Frustrating spins 1 on a strip of 6 edge-sharing triangles

All 8 sites have spin s = 1. H = Σ J Sᵢ·Sⱼ over 13 bonds:
J = 3 on 2–3, 3–4, 4–5, 5–6, 6–7
J = 2 on 1–3, 6–8
J = x on 1–2, 2–4, 3–5, 4–6, 5–7, 7–8
As x rises from 0, bound the first point x* at which the ground state's total spin changes.

Bounds are rounded outwards (lower ones down, upper ones up), and the intercepts and slopes of the states' lines are rounded up. Percentages come from the printed bounds.

Write H = A + xB. For x ≤ 0, Lieb–Mattis applies to the sublattices {1,2,4,6} and {3,5,7,8}, of spins 4×1 = 4 and 4×1 = 4, so S = 0. Let E be the lowest energy with S = 0, and F that of the other 8 sectors. Certified diagonalization (<0.1 s) gives, at x = 0:
S | multiplets | energy ≥ | slope ⟨B⟩ ≤
0 | 91 | −25.603 | 5.507
1 | 232 | −25.409 | 5.359
2 | 280 | −24.951 | 5.024
3 | 238 | −23.818 | 4.441
The 5 sectors left out have energy ≥ −20.194.

Split B into solvable pieces, with S(…) summing spins:
  S₄·S(2,6) ≥ −1×(2 + 1) = −3; likewise S₅·S(3,7)
  S₁·S₂ ≥ −1×(1 + 1) = −2; likewise S₇·S₈
So B ≥ −2×3 − 2×2 = −10. By Weyl, F ≥ −25.409 − 10x while E's state at x = 0 gives E ≤ −25.602 + 5.507x, so x* ≥ 0.193/15.507 ≥ 0.0124.

E and F are concave, so they lie above their chords and below their states' lines ⟨A⟩ + x⟨B⟩. The spin holds while one of E's lines is under F's chords, and has changed once one of F's lines is under E's chords.
x = 4: E ≥ −39.366 with line −4.432 − 8.733x, and F ≥ −37.314 (S = 1) with line −3.521 − 8.448x.
  −25.602 + 5.507x minus F's chord is −0.193 at 0 and 33.74 at 4, so x* ≥ 4×0.193/33.933 ≥ 0.022.
x = 2: E ≥ −23.283 with line −11.506 − 5.887x, and F ≥ −23.124 (S = 1) with line −13.484 − 4.819x.
  −25.602 + 5.507x minus F's chord is −0.193 at 0 and 8.536 at 2, so x* ≥ 2×0.193/8.729 ≥ 0.044.
x = 1: E ≥ −20.575 with line −20.004 − 0.569x, and F ≥ −20.565 (S = 1) with line −22.138 + 1.574x.
  −25.602 + 5.507x minus F's chord is −0.193 at 0 and 0.47 at 1, so x* ≥ 1×0.193/0.663 ≥ 0.29.
x = 0.5: E ≥ −22.909 with line −25.524 + 5.234x, and F ≥ −22.793 (S = 1) with line −25.327 + 5.071x.
  [0, 0.5] is safe: at worst, at 0.5, −22.907 < −22.793.
  −25.524 + 5.234x minus F's chord is −0.114 at 0.5 and 0.275 at 1, so x* ≥ 0.5 + 0.5×0.114/0.389 ≥ 0.64.
x = 0.8: E ≥ −21.3851 with line −25.2869 + 4.8775x, and F ≥ −21.3228 (S = 1) with line −25.0458 + 4.6539x.
  [0.5, 0.8] is safe: at worst, where two of E's lines meet at 0.2371/0.3565, −22.042 < −21.985.
  −25.2869 + 4.8775x minus F's chord is −0.0621 at 0.8 and 0.1556 at 1, so x* ≥ 0.8 + 0.2×0.0621/0.2177 ≥ 0.85.
x = 0.9: E ≥ −20.907 with line −25.1087 + 4.6687x, and F ≥ −20.8756 (S = 1) with line −24.6417 + 4.1847x.
  [0.8, 0.9] is safe: at worst, at 0.9, −20.906 < −20.876.
  −25.1087 + 4.6687x minus F's chord is −0.03127 at 0.9 and 0.125 at 1, so x* ≥ 0.9 + 0.1×0.03127/0.15627 ≥ 0.92.
x = 0.95: E ≥ −20.6782 with line −24.879 + 4.422x, and F ≥ −20.685 (S = 1) with line −23.786 + 3.2644x.
  −24.879 + 4.422x minus F's chord is −0.0236 at 0.9 and 0.0069 at 0.95, so x* ≥ 0.9 + 0.05×0.0236/0.0305 ≥ 0.9386.
  −23.786 + 3.2644x minus E's chord is 0.05896 at 0.9 and −0.00662 at 0.95, so x* ≤ 0.9 + 0.05×0.05896/0.06558 ≤ 0.9450.

So 0.9386 ≤ x* ≤ 0.9450. The width is 0.68% of the lower end, and Weyl's bound reached 1.3% of that end. To first order in x, S = 1 would cross at (−25.409 + 25.603)/(5.507 − 5.359) ≈ 1.31. Classical spins start to cant near 0.775. Further diagonalization finds a ground state with S = 1 at x = 0.947; S = 0 at x = 1, 2, 3, 4, 6, 10 and 20.